H₄³⁺ as an irregular planar cluster, lowest π state: a lower bound from the local energy of a combination of Slater functions

An electron moves around these fixed nuclei, with positions (x, y, z) in bohr:
  1: charge 1 at (0.8, 0.9, 0)
  2: charge 1 at (−0.3, −0.4, 0)
  3: charge 1 at (−2.4, 0, 0)
  4: charge 1 at (1.9, −0.5, 0)
E is the lowest level that is odd in z. In atomic units, without the constant repulsion between the nuclei, H = −∇²/2 + V, where V is the sum over the nuclei of −(charge)/(distance from the nucleus). The lowest such state is χ = z times a positive function, as it has no nodes beyond those that its symmetry forces. Since ∇²χ = 0, ∇²(χf) = χΔf, where Δf = ∇²f + 2∇χ·∇f/χ.
A variational calculation with many Gaussians gives E ≈ −1.1377 (computed). The task is to prove a lower bound without a basis set.

Terms that are alike share a coefficient, and are written as sums:
  Σ is over all the nuclei
  Σ_B is over nucleus 2
  Σ_D is over nucleus 4
  Σ_K is over the pair (1, 2), 1.7 apart
  Σ_L is over the pair (1, 4), 1.8 apart
  Σ_M is over the pair (2, 3), 2.1 apart
Inside a sum, a is the electron's distance from the first nucleus and b from the second. So |∇a| = 1 and Δa = 4/a, and c = ∇a·∇b is the cosine of the angle between the directions to the two nuclei. Also r² = x² + y² + z².

For a positive function P, which may have cusps but no kink across a surface, the local energy of φ = χP is
  W = Hφ/φ = V − ΔP/(2P).
For any state ψ of this symmetry, integration by parts gives ⟨ψ|H − W|ψ⟩ = ∫|∇ψ − ψ∇φ/φ|²/2 ≥ 0, so E ≥ inf W (Barta's inequality). If P is a linear combination of fixed functions, W ≥ a given bound is one linear constraint on the coefficients for each point, so the best bound comes from linear programs, and needs no integrals. Only a few constraints are active. Adding a multiple of f to P changes W at the rate ((V − W)f − Δf/2)/P. The sum of these rates, weighted by the active constraints' Lagrange multipliers, is the rate at which the best bound starts to change, so it gives the coefficient's sign. The exception is an f that outgrows P far away, as a negative coefficient would then make P negative. Limits are for ε → 0⁺. Where W diverges, the constraint is that its leading coefficient is not negative, and the rates are those of that coefficient. The rates use the printed coefficients. Multipliers and optimized values are only computed. The multipliers add up to 1, apart from those where W diverges, and negligible ones are left out. “Proved” means that P > 0 and W ≥ the bound were verified for all configurations by interval arithmetic on boxes, with 1/r as a coordinate far away, and with each pole bounded through its coefficient. Proved bounds are rounded down, and the gaps and their percentages come from the bounds and E as printed.

Far away, W tends to −k²/2 if P falls off as exp(−kr), so the bound can only approach E if k ≤ √(−2E) ≈ 1.51. Start with equal orbitals on all the nuclei, P = Σ(exp(−1.3a)). At a nucleus, W has a pole with coefficient 2.6/P minus the charge. For one nucleus of each kind:
  nucleus 1: P ≈ 1.221, coefficient 1.129
  nucleus 2: P ≈ 1.228, coefficient 1.117
  nucleus 3: P ≈ 1.079, coefficient 1.410
  nucleus 4: P ≈ 1.160, coefficient 1.241
No pole is negative, and E ≥ −1.55 is proved, which leaves a gap of 0.41 to the computed E. W is lowest at (0.8, −0.2, 0), 1.1 from nuclei 1, 2 and 4, which is constraint (1).

Each new term comes from a scan of simple ones, with exponents and constants sized from the variational calculation. Every candidate in turn is added, with all the coefficients roughly optimized, and is set aside if that fails or makes them very large. One of the rest is picked by how close its bound comes to the computed E, with a penalty for a long formula. The other candidates shown are sampled afterwards, favouring those that gain, but leaving out any that beat it or nearly tie. Pairs of the candidates shown are tried too, though some may be skipped. A pair is kept only if it looks clearly better than those tried that include the term picked and have no tiny coefficient. The search also tries dropping a term that it added earlier. These tries are reported only when they are adopted.

Round 1. About 170 candidates are tried for a term βf, including these:
  f = Σ_M(ab exp(−a − b)), Δf = Σ_M((4a/b + 4b/a − 6a − 6b + 2c + 2ab − 2ac − 2bc + 2abc) exp(−a − b)).
  f = Σ_D(a² exp(−2a)), Δf = Σ_D((10 − 16a + 4a²) exp(−2a)).
  f = Σ_K((a − b)² exp(−0.65a − 0.65b)), Δf = Σ_K((8(a − b)/a − 2.6(a − b)²/a − 8(a − b)/b − 2.6(a − b)²/b + 4(1 − c) + 0.845(1 + c)(a − b)²) exp(−0.65a − 0.65b)).
  f = Σ_M(b² exp(−1.3a)), Δf = Σ_M((10 − 5.2b²/a + 1.69b² − 5.2bc) exp(−1.3a)). It outgrows P far away, so β ≥ 0.
  f = Σ_K(ab exp(−2a − 2b)), Δf = Σ_K((4a/b + 4b/a − 12a − 12b + 2c + 8ab − 4ac − 4bc + 8abc) exp(−2a − 2b)).
With all the coefficients optimized again:
  f | rate at (1) | best β | bound
  Σ_M(ab exp(−a − b)) | −0.046 | −0.65 | −1.52
  Σ_D(a² exp(−2a)) | −0.051 | −0.74 | −1.51
  Σ_K((a − b)² exp(−0.65a − 0.65b)) | −0.78 | −0.28 | −1.36
  Σ_M(b² exp(−1.3a)) | 1.1 | 0.057 | −1.51
  Σ_K(ab exp(−2a − 2b)) | 0.048 | 5.4 | −1.40
Keep Σ_K((a − b)² exp(−0.65a − 0.65b)), so that P = Σ(exp(−1.3a)) + β Σ_K((a − b)² exp(−0.65a − 0.65b)).
With β = −0.3, E ≥ −1.37 is proved, which leaves a gap of 0.23.
At the optimum, the active constraints are:
  (1) (−1.1, 0.4, 0), 1.1 from nucleus 2: multiplier 0.8
  (2) (0.7, −0.6, 0), 1.0 from nucleus 2: multiplier 0.2

Round 2. About 170 candidates are tried for a term γf, including these:
  f = Σ_L(ab exp(−a − b)), Δf = Σ_L((4a/b + 4b/a − 6a − 6b + 2c + 2ab − 2ac − 2bc + 2abc) exp(−a − b)).
  f = Σ_B(a exp(−2a)), Δf = Σ_B((4/a − 12 + 4a) exp(−2a)).
  f = exp(−2√(3 + r²)), Δf = (4r²/(3 + r²) + 2r²/((3 + r²)√(3 + r²)) − 10/√(3 + r²)) exp(−2√(3 + r²)).
  f = Σ_D(a³ exp(−1.3a)), Δf = Σ_D((18a − 13a² + 1.69a³) exp(−1.3a)). It outgrows P far away, so γ ≥ 0.
With all the coefficients optimized again:
  f | rates at (1), (2) | weighted sum | best γ | bound
  Σ_L(ab exp(−a − b)) | −0.049, −0.045 | −0.048 | −0.32 | −1.346
  Σ_B(a exp(−2a)) | 0.16, 0.11 | 0.15 | 0.22 | −1.325
  exp(−2√(3 + r²)) | 0.017, 0.017 | 0.017 | 2.7 | −1.321
  Σ_D(a³ exp(−1.3a)) | −0.87, −1.8 | −1.1 | no gain (meaning under about 1% of what is left to gain)
Keep exp(−2√(3 + r²)), so that P = Σ(exp(−1.3a)) + β Σ_K((a − b)² exp(−0.65a − 0.65b)) + γ exp(−2√(3 + r²)).
With γ = 3 and β = −0.3, E ≥ −1.323 is proved, which leaves a gap of 0.19.
At the optimum, the active constraints are:
  (1) (1.13, 0.12, 0), 0.85 from nucleus 1: multiplier 0.78
  (2) (−1.13, 0.12, 0.01), 0.98 from nucleus 2: multiplier 0.22

Round 3. About 170 candidates are tried for a term δf, including these:
  f = Σ_L((b − a) exp(−1.3b)), Δf = Σ_L((−4/a + 4/b − 5.2(b − a)/b + 2.6(c − 1) + 1.69(b − a)) exp(−1.3b)).
  f = Σ_L(ab exp(−0.65a − 0.65b)), Δf = Σ_L((4a/b + 4b/a − 1.3a(3 + c) − 1.3b(3 + c) + 2c + 0.845ab(1 + c)) exp(−0.65a − 0.65b)). It outgrows P far away, so δ ≥ 0.
  f = Σ_L(ab exp(−2a − 2b)), Δf = Σ_L((4a/b + 4b/a − 12a − 12b + 2c + 8ab − 4ac − 4bc + 8abc) exp(−2a − 2b)).
  f = Σ_K(exp(−a − b)), Δf = Σ_K((−4/a − 4/b + 2 + 2c) exp(−a − b)).
  f = Σ_L(b² exp(−1.3a)), Δf = Σ_L((10 − 5.2b²/a + 1.69b² − 5.2bc) exp(−1.3a)). It outgrows P far away, so δ ≥ 0.
With all the coefficients optimized again:
  f | rates at (1), (2) | weighted sum | best δ | bound
  Σ_L((b − a) exp(−1.3b)) | 0.99, −0.025 | 0.77 | 0.18 | −1.260
  Σ_L(ab exp(−0.65a − 0.65b)) | −0.86, −0.35 | −0.75 | no gain
  Σ_L(ab exp(−2a − 2b)) | 0.088, −0.0012 | 0.068 | 1.1 | −1.263
  Σ_K(exp(−a − b)) | 0.098, 0.011 | 0.079 | 1.0 | −1.281
  Σ_L(b² exp(−1.3a)) | −2.9, −0.82 | −2.4 | no gain
Keep Σ_L((b − a) exp(−1.3b)), so that P = Σ(exp(−1.3a)) + β Σ_K((a − b)² exp(−0.65a − 0.65b)) + γ exp(−2√(3 + r²)) + δ Σ_L((b − a) exp(−1.3b)).
With δ = 0.2, γ = 10 and β = −0.2, E ≥ −1.262 is proved, which leaves a gap of 0.12.

So far, P = Σ(exp(−1.3a)) − 0.2 Σ_K((a − b)² exp(−0.65a − 0.65b)) + 10 exp(−2√(3 + r²)) + 0.2 Σ_L((b − a) exp(−1.3b))
gives E ≥ −1.262. The gap is 11% of the binding energy, −E.

The search went further, and tried other values of k. Those steps are left out, as each gained little or was not proved, but they did lead to a better bound. The best one proved is E ≥ −1.252, which leaves a gap of 0.11, and comes from
  P = Σ(exp(−1.3a)) − 0.3 Σ_K((a − b)² exp(−0.65a − 0.65b)) + 12 exp(−2√(3 + r²)) + 0.16 Σ_L((b − a) exp(−1.3b)) + 0.08 Σ_K(a exp(−1.3b)).